Quantum bond vibrations in a C₁₂H₁₀ skeleton with one four-membered ring and one six-membered ring

In a Su–Schrieffer–Heeger model without Coulomb terms, 12 π electrons in all, each of spin ½, move on 12 carbon atoms, bonded along 1–2–3–4–5–6–7–8–9–10–11–12–7, 5–8. The one-electron matrix h has −t on each of the 13 bonds, and each t is the coordinate of its own untruncated oscillator, with the potential (t − 1)²/κ and the quantum ω. In units of an unstrained bond's hopping, κ = 0.4 and ω = 0.1. Enclose the ground energy E, counted from the free oscillators' zero-point energy.

Bounds are rounded outwards (lower ones down, upper ones up), and both terms of a bond's energy are rounded so as to lower it. The tables' gaps come from the printed numbers.

At t = 1, det(x + h) = x¹² − 13x¹⁰ + 59x⁸ − 118x⁶ + 104x⁴ − 33x² + 1. The occupied Hückel levels are −2.439, −1.741, −1.456, −1.115, −0.789, −0.184, which before rounding give −15.449. A Lewis structure that doubles 1–2, 3–4, 5–6, 7–12, 8–9, 10–11, at t = 1.4, gives E ≤ −6·2.4 = −14.4.

At any geometry the electrons' energy is at least −tr|X|, with X = h − μ, and tr|X| ≤ tr(A + XA⁻¹X)/2 for every matrix A > 0. That is quadratic in the t's, so H lies above a set of softened harmonic oscillators. For μ = 0 and a diagonal A, each atom adds −A/2. A bond gains −ct², with c the mean of 1/A on its two atoms, and its ground energy is −c/(1 − κc) + (ω/2)(√(1 − κc) − 1).
A = 1.9, as in McClelland's bound, gives E ≥ −12·0.95 − 13(0.6667 + 0.0056) = −20.1399. Better, take A = 1.4 on the one atom with one bond, 1.8 on the eight atoms with two bonds and 2.2 on the three atoms with three bonds:
one bond of type 1–2: c = 40/63, 1 − κc = 47/63, energy −0.8511 − 0.0069
five bonds of type 2–2: c = 5/9, 1 − κc = 7/9, energy −0.7143 − 0.006
five bonds of type 2–3: c = 50/99, 1 − κc = 79/99, energy −0.633 − 0.0054
two bonds of type 3–3: c = 5/11, 1 − κc = 9/11, energy −0.5556 − 0.0048
So E ≥ −(1·1.4 + 8·1.8 + 3·2.2)/2 − 1·0.858 − 5·0.7203 − 5·0.6384 − 2·0.5604 = −19.9723.

From above, relaxing the bonds to t = 1 + κp, with p the bond order, moves the levels to −2.95, −2.20, −1.82, −1.37, −1.06, −0.37, at an elastic cost of 2.057. From the unrounded levels, that determinant gives E ≤ −17.476, and mixing in states with one phonon and one electron–hole pair gives E ≤ −17.503 (20 ms). The unrounded levels' HOMO–LUMO gap goes from 0.367 to 0.733. The tables give upper minus lower bound relative to the upper bound's gain over Hückel, here 2.054. The choice A = |X|, with μ at the Fermi level, makes the inequality exact at one geometry. At the relaxed one its diagonal is 1.21, 1.73, 1.57, 1.62, 1.81, 1.35, 1.86, 1.80, 1.66, 1.64, 1.66, 1.63. The first two rows are worked above, and each later bound is a separate certificate with a full matrix A.
A | E ≥ | gap
a number | −20.1399 | 128%
by number of bonds | −19.9723 | 120%
|X| with every t ≈ 1.24 | no bound: the oscillators are unstable | undefined
|X| at the relaxed geometry | −17.619 | 5.6%
optimized (6 ms) | −17.616 | 5.5%

At the relaxed geometry the comparison potential touches the true one and is convex, so for classical nuclei that geometry is the global minimum (to 10⁻⁶ in energy). The optimized A leaves frequencies of 0.56, 0.69, 0.71, 0.74, 0.76, 0.78, 0.80, 0.83, 0.86, 0.87, 0.88, 0.89, 0.91 times ω. Against the determinant it loses 0.140, 2.1% of that in the potential's minimum and 97.9% in zero-point energy, while the phonon admixture gains 0.027. Uncertified:
bonds | Hückel p | relaxed t | mean t in the lower bound
1–2 | 0.85 | 1.36 | 1.35
2–3 | 0.51 | 1.18 | 1.18
3–4 | 0.73 | 1.32 | 1.31
4–5 | 0.54 | 1.19 | 1.20
5–6 | 0.75 | 1.32 | 1.31
5–8 | 0.20 | 1.06 | 1.07
6–7 | 0.30 | 1.10 | 1.11
7–8 | 0.55 | 1.22 | 1.21
7–12 | 0.68 | 1.28 | 1.28
8–9 | 0.73 | 1.29 | 1.29
9–10 | 0.58 | 1.23 | 1.23
10–11 | 0.71 | 1.29 | 1.28
11–12 | 0.59 | 1.23 | 1.24

one change | range of relaxed t | E ≥, relaxed A | E ≥, optimized A | E ≤ | gap
ω = 0.03 | as above | −17.519 | −17.519 | −17.484 | 1.7%
ω = 0.3 | as above | −17.903 | −17.878 | −17.551 | 16%
ω = 0.5 | as above | −18.187 | −18.123 | −17.592 | 25%
ω = 1 | as above | −18.898 | −18.685 | −17.672 | 46%
κ = 0.1 | 1.02 to 1.09 | −15.995 | −15.994 | −15.958 | 7.1%
κ = 0.2 | 1.04 to 1.17 | −16.538 | −16.536 | −16.470 | 6.5%
κ = 0.3 | 1.05 to 1.26 | −17.079 | −17.076 | −16.985 | 5.9%
κ = 1.2 | 1.14 to 2.13 | unstable | −21.965 | −21.742 | 3.5%
κ = 1.5 | 1.16 to 2.43 | unstable | −23.619 | −23.366 | 3.2%